Three different atoms in a one-dimensional trap

Atoms A, B and C of masses 3, 6 and 1 move on a continuous line, each in a harmonic trap with ħ = ω = 1. Pairs repel by gδ(x − x′), with g(AB) = 5, g(AC) = 3 and g(BC) = 0.5. E is the third level of even parity of the internal motion, without the centre of mass's ½.

Bounds are rounded outwards (lower ones down, upper ones up). Gaps come from the printed numbers.

In mass-scaled coordinates this is a plane oscillator, where a pair of reduced mass μ makes a δ line of strength γ = g√μ: 5√2 = 7.0711 for AB, 3√(3/4) = 2.5981 for AC and 0.5√(6/7) = 0.46291 for BC. Each ordering fills a wedge of angle φ, with cos²φ = 2 × (3/4)/3² = 1/6 (65.91°) for BAC, cos²φ = 2 × (6/7)/6² = 1/21 (77.40°) for ABC and cos²φ = (3/4) × (6/7)/1² = 9/14 (36.70°) for ACB. Free levels are 1, 3, 3, 3, 5, 5, 5, 5, …, and hard cores on all three pairs give 3 + 180°/77.40° in ABC, so 3 ≤ E ≤ 5.326.

In the free states with (2, 0), (1, 1) and (0, 2) quanta along and across AB, √π V = 7.0711 × [[1, 0, 0], [0, 0, 0], [0, 0, 1/2]] + 2.5981 × [[3/8, −0.1318, 5/24], [−0.1318, 5/12, 0.3953], [5/24, 0.3953, 17/24]] + 0.46291 × [[67/147, 0.1291, 10/147], [0.1291, 20/147, −0.2797], [10/147, −0.2797, 89/98]] ≈ [[8.256, −0.283, 0.573], [−0.283, 1.146, 0.898], [0.573, 0.898, 5.796]], with eigenvalues 0.958, 5.856 and 8.384, so first order estimates 3 + 5.856/√π = 6.304, beyond even the hard-core value.

Weinstein weakens each line by letting it act on only n Hermite modes. With G their free resolvent, each negative eigenvalue of 1/γ + G(ε) is a level lifted above ε. Take ε = 3.39 and the mode exp(−x²/2), which leaves 2.89 for the motion across. On one line G = Γ(−1.195)/2Γ(−0.695) = −0.5877. Between lines √π G = Σⱼ C(2j, j) 4⁻ʲ cos²ʲφ/(2j + 1 − ε):
AB and AC: −1/2.39 − (1/12)/0.39 + (1/96)/1.61 + (5/3456)/3.61 + 0.000211/5.61 + …, so the whole series gives G = −0.3527
AB and BC: −1/2.39 − (1/42)/0.39 + (1/1176)/1.61 + 3.37×10⁻⁵/3.61 + 1.41×10⁻⁶/5.61 + …, so G = −0.2702
AC and BC: −1/2.39 − (9/28)/0.39 + (243/1568)/1.61 + 0.0830/3.61 + 0.0467/5.61 + …, so G = −0.6252.
On AB, AC and BC, 1/γ + G = [[0.1414 − 0.5877, −0.3527, −0.2702], [−0.3527, 0.3849 − 0.5877, −0.6252], [−0.2702, −0.6252, 2.1602 − 0.5877]], with eigenvalues −0.847, −0.011 and 1.78. Of four free levels under 3.39, two can stay, so E ≥ 3.39. At 3.44, [[−0.354, −0.334, −0.261], [−0.334, −0.110, −0.565], [−0.261, −0.565, 1.665]] lifts one of four, too few.

Rayleigh–Ritz with polynomials in each wedge's polar coordinates gives upper bounds. Gaps are relative to the shift from 3, about 1.09.
n | trial functions | lower | upper | gap | time
1 | hard cores | 3.39 | 5.33 | 178% | 0.13 s
2 | 19 | 4.08 | 4.22 | 13% | 0.14 s
4 | 61 | 4.09168 | 4.09211 | 0.039% | 0.17 s
8 | 127 | 4.091925 | 4.092000 | 0.0069% | 0.26 s
16 | 271 | 4.091976 | 4.091999 | 0.0021% | 0.35 s
32 | 433 | 4.0919916 | 4.0919987 | 0.00065% | 1.1 s
So 4.0919916 ≤ E ≤ 4.0919987. Eight modes give 3.604 without AB (whose trial ⟨V⟩ is 0.097), 3.930 without AC (whose trial ⟨V⟩ is 0.112) and 3.934 without BC (whose trial ⟨V⟩ is 0.151).

The same methods enclose the other low levels of this symmetry.
level | free | bounds (lower at n = 8) | all cores hard
lowest | 1 | [2.5509, 2.5523] | 1 + 180°/77.40° ≈ 3.326 in ABC
second | 3 | [3.38571, 3.38583] | 1 + 180°/65.91° ≈ 3.731 in BAC
fourth | 3 | [4.4665, 4.4703] | 1 + 360°/77.40° ≈ 5.651 in ABC
fifth | 5 | [5.33059, 5.33084] | 3 + 180°/65.91° ≈ 5.731 in BAC
sixth | 5 | [5.481759, 5.481821] | 1 + 180°/36.70° ≈ 5.905 in ACB

Scaling all couplings:
g(AB), g(AC), g(BC) | lower at n = 16 | upper
0.5, 0.3, 0.05 | 3.2957541 | 3.2957610
2.5, 1.5, 0.25 | 3.8487322 | 3.8487332
10, 6, 1 | 4.368350 | 4.368404
50, 30, 5 | 5.12789 | 5.12819